Three qubits on a triangle with Heisenberg exchange, and two modes with transverse coupling

With Pauli matrices X, Y, Z and untruncated oscillators a and b, in units of a's quantum,
H = 0.5(Z₁ + Z₂ + Z₃) + 0.25(X₁X₂ + Y₁Y₂ + Z₁Z₂ + X₁X₃ + Y₁Y₃ + Z₁Z₃ + X₂X₃ + Y₂Y₃ + Z₂Z₃) + a†a + 1.5b†b + 0.3(X₁ + X₂ + X₃)(a + a†) + 0.5(X₁ + X₂ + X₃)(b + b†).
Bound the ground energy E from below, by sums of squares and by constraints on the ground state's moments.

Bounds are rounded outwards (lower ones down, upper ones up). Gaps and percentages come from the printed numbers, unless stated otherwise.

H is real and commutes with Z₁Z₂Z₃(−1)^(a†a + b†b) and permutations of the qubits. A Ritz state with up to 16 quanta gives E ≤ −1.854115, which is S ≈ 0.604 below the uncoupled level at −1.250. Dropping the squares A†A with A = 0.3(X₁ + X₂ + X₃) + a and 1.5A†A with A = (1/3)(X₁ + X₂ + X₃) + b leaves −0.77 + 0.5(Z₁ + Z₂ + Z₃) − (79/300)(X₁X₂ + X₁X₃ + X₂X₃) + 0.25(Y₁Y₂ + Z₁Z₂ + Y₁Y₃ + Z₁Z₃ + Y₂Y₃ + Z₂Z₃), so E ≥ −2.0470, a gap of 0.32 S.

Any other squares A†A may be dropped too, if what remains acts on the qubits alone. Letting A combine a, a†, b, b† and qubit operators of the same symmetry gives −1.8886, closing 82% of that gap. Further terms in A, the best pair first, with the runners-up in brackets:
(Z₁Z₂a + Z₁Z₃a + Z₂Z₃a) and (Z₁Z₂a† + Z₁Z₃a† + Z₂Z₃a†): −1.8790, 87% closed (in their place, the pair with (Z₁Z₂b + Z₁Z₃b + Z₂Z₃b) would reach about −1.8793 and that with (X₁X₂b + X₁X₃b + X₂X₃b) −1.8807).
(Z₁Z₂b + Z₁Z₃b + Z₂Z₃b) and (Z₁Z₂b† + Z₁Z₃b† + Z₂Z₃b†): −1.8725, 90% closed (in their place, the pair with Z₁Z₂Z₃b would reach about −1.8771 and that with (X₁X₂b + X₁X₃b + X₂X₃b) −1.8775).
(X₁X₂b + X₁X₃b + X₂X₃b) and (X₁X₂b† + X₁X₃b† + X₂X₃b†): −1.8718, 91% closed (in their place, the pair with (Y₁Y₂b + Y₁Y₃b + Y₂Y₃b) would reach about −1.8718 and that with Z₁Z₂Z₃b −1.8718).
(X₁X₂a + X₁X₃a + X₂X₃a) and (X₁X₂a† + X₁X₃a† + X₂X₃a†): −1.8582, 98% closed (in their place, the pair with (Y₁Y₂a + Y₁Y₃a + Y₂Y₃a) would reach about −1.8582 and that with (i(X₁Y₂Z₃b + X₁Z₂Y₃b + Y₁X₂Z₃b + Y₁Z₂X₃b + Z₁X₂Y₃b + Z₁Y₂X₃b)) −1.8689).
(i(X₁Y₂a + Y₁X₂a + X₁Y₃a + Y₁X₃a + X₂Y₃a + Y₂X₃a)) and (i(X₁Y₂a† + Y₁X₂a† + X₁Y₃a† + Y₁X₃a† + X₂Y₃a† + Y₂X₃a†)): −1.8566, 99% closed (in their place, the pair with (i(X₁Y₂b + Y₁X₂b + X₁Y₃b + Y₁X₃b + X₂Y₃b + Y₂X₃b)) would reach about −1.8571 and that with Z₁Z₂Z₃b −1.8576).

Allowing every A that is linear in the oscillators is the same as minimizing ⟨H⟩ over moments of degree 2 with all ⟨A†A⟩ ≥ 0, and gives −1.85468. An eigenstate also has ⟨[H, O]⟩ = 0, which that optimum violates. Of the most violated cases, these four gain most, with shares from unrounded bounds:
[H, X₁Z₂a] = −0.3Z₂ − 0.3iX₁Y₂ − 0.3X₁Z₂X₃ + 0.5i(Y₁a − Y₂a) − X₁Z₂a + iY₁Z₂a + 0.5i(X₁X₂Y₃a − X₁Y₂X₃a + Y₁Z₂Z₃a − Z₁Z₂Y₃a) − 0.6i(X₁Y₂a² + X₁Y₂a†a) − i(X₁Y₂ab + X₁Y₂b†a) has the mean 0.0044. Imposed alone, it closes 3.3% of what is left.
[H, X₁X₂ab] = −0.5(X₁a + X₂a) − 0.3(X₁b + X₂b) − 0.5X₁X₂X₃a − 0.3X₁X₂X₃b − 2.5X₁X₂ab + i(X₁Y₂ab + Y₁X₂ab) + 0.5i(X₁Y₂Z₃ab − X₁Z₂Y₃ab + Y₁X₂Z₃ab − Z₁X₂Y₃ab) has the mean −0.0090. Imposed alone, it closes 2.8% of what is left.
[H, X₁Z₂b] = −0.5Z₂ − 0.5iX₁Y₂ − 0.5X₁Z₂X₃ + 0.5i(Y₁b − Y₂b) − 1.5X₁Z₂b + iY₁Z₂b + 0.5i(X₁X₂Y₃b − X₁Y₂X₃b + Y₁Z₂Z₃b − Z₁Z₂Y₃b) − 0.6i(X₁Y₂ab + X₁Y₂a†b) − i(X₁Y₂b² + X₁Y₂b†b) has the mean 0.0043. Imposed alone, it closes 2.6% of what is left.
[H, X₁X₂a²] = −0.6(X₁a + X₂a) − 0.6X₁X₂X₃a − 2X₁X₂a² + i(X₁Y₂a² + Y₁X₂a²) + 0.5i(X₁Y₂Z₃a² − X₁Z₂Y₃a² + Y₁X₂Z₃a² − Z₁X₂Y₃a²) has the mean −0.0085. Imposed alone, it closes 1.5% of what is left.
A ground state has ⟨O†[H, O]⟩ ≥ 0 as well, since O cannot lower its energy. The cases that limit the fourth moments are
O = a²: ⟨0.6(X₁a†²a + X₂a†²a + X₃a†²a) + 2a†²a²⟩ ≤ 0.
O = ab: ⟨0.5(X₁a†b†a + X₂a†b†a + X₃a†b†a) + 0.3(X₁a†b†b + X₂a†b†b + X₃a†b†b) + 2.5a†b†ab⟩ ≤ 0.
O = b²: ⟨X₁b†²b + X₂b†²b + X₃b†²b + 3b†²b²⟩ ≤ 0.

In the table O runs over the products whose commutator fits the degree, and ⟨Oᵢ†[H, Oⱼ]⟩ is a positive matrix. A row keeps the bound from a subset of its constraints if that came out higher.
constraints | moments | lower bound | gap/S | time
degree 2: squares | 83 | −1.85468 | 9.4e-4 | 50 ms
and [H, O] | 83 | −1.85438 | 4.4e-4 | 50 ms
and O†[H, O] | 83 | −1.85438 | 4.4e-4 | 0.3 s
degree 4: squares alone | 367 | −1.85468 | 9.4e-4 | 1 s
and O†[H, O] for O = a², ab, b² | 367 | −1.85423 | 1.9e-4 | 1 s
and [H, O] | 367 | −1.854137 | 3.6e-5 | 1 s
and O†[H, O] | 367 | −1.854137* | 3.6e-5 | 30 s
*Proved, but the solver was too inaccurate to tell whether these constraints give more.
Squares of degree 4 alone gain nothing, as their quartic terms cannot cancel. The solver's residuals are bounded with the ground state's ‖aᵏψ‖ ≤ 0.9ᵏ and ‖bᵏψ‖ ≤ 1, which follow from taking those powers for O. Maximizing ⟨H⟩ under the last row's constraints gives E ≤ −1.8497 with no trial state.

With ⟨H⟩ held below the Ritz bound, the sixth row encloses these moments of the equal mixture of ground states:
moment | first row's optimum (uncertified) | proved
⟨Z₁⟩ | −0.407 | [−0.4075, −0.4070]
⟨X₁X₂⟩ | 0.823 | [0.8213, 0.8217]
⟨Y₁Y₂⟩ | −0.029 | [−0.0285, −0.0282]
⟨Z₁Z₂⟩ | 0.207 | [0.2066, 0.2072]
⟨X₁a⟩ | −0.744 | [−0.7426, −0.7421]
⟨X₁b⟩ | −0.839 | [−0.8376, −0.8371]
⟨a²⟩ | 0.670 | [0.6679, 0.6683]
⟨a†a⟩ | 0.643 | [0.6397, 0.6403]
⟨b†b⟩ | 0.812 | [0.8098, 0.8103]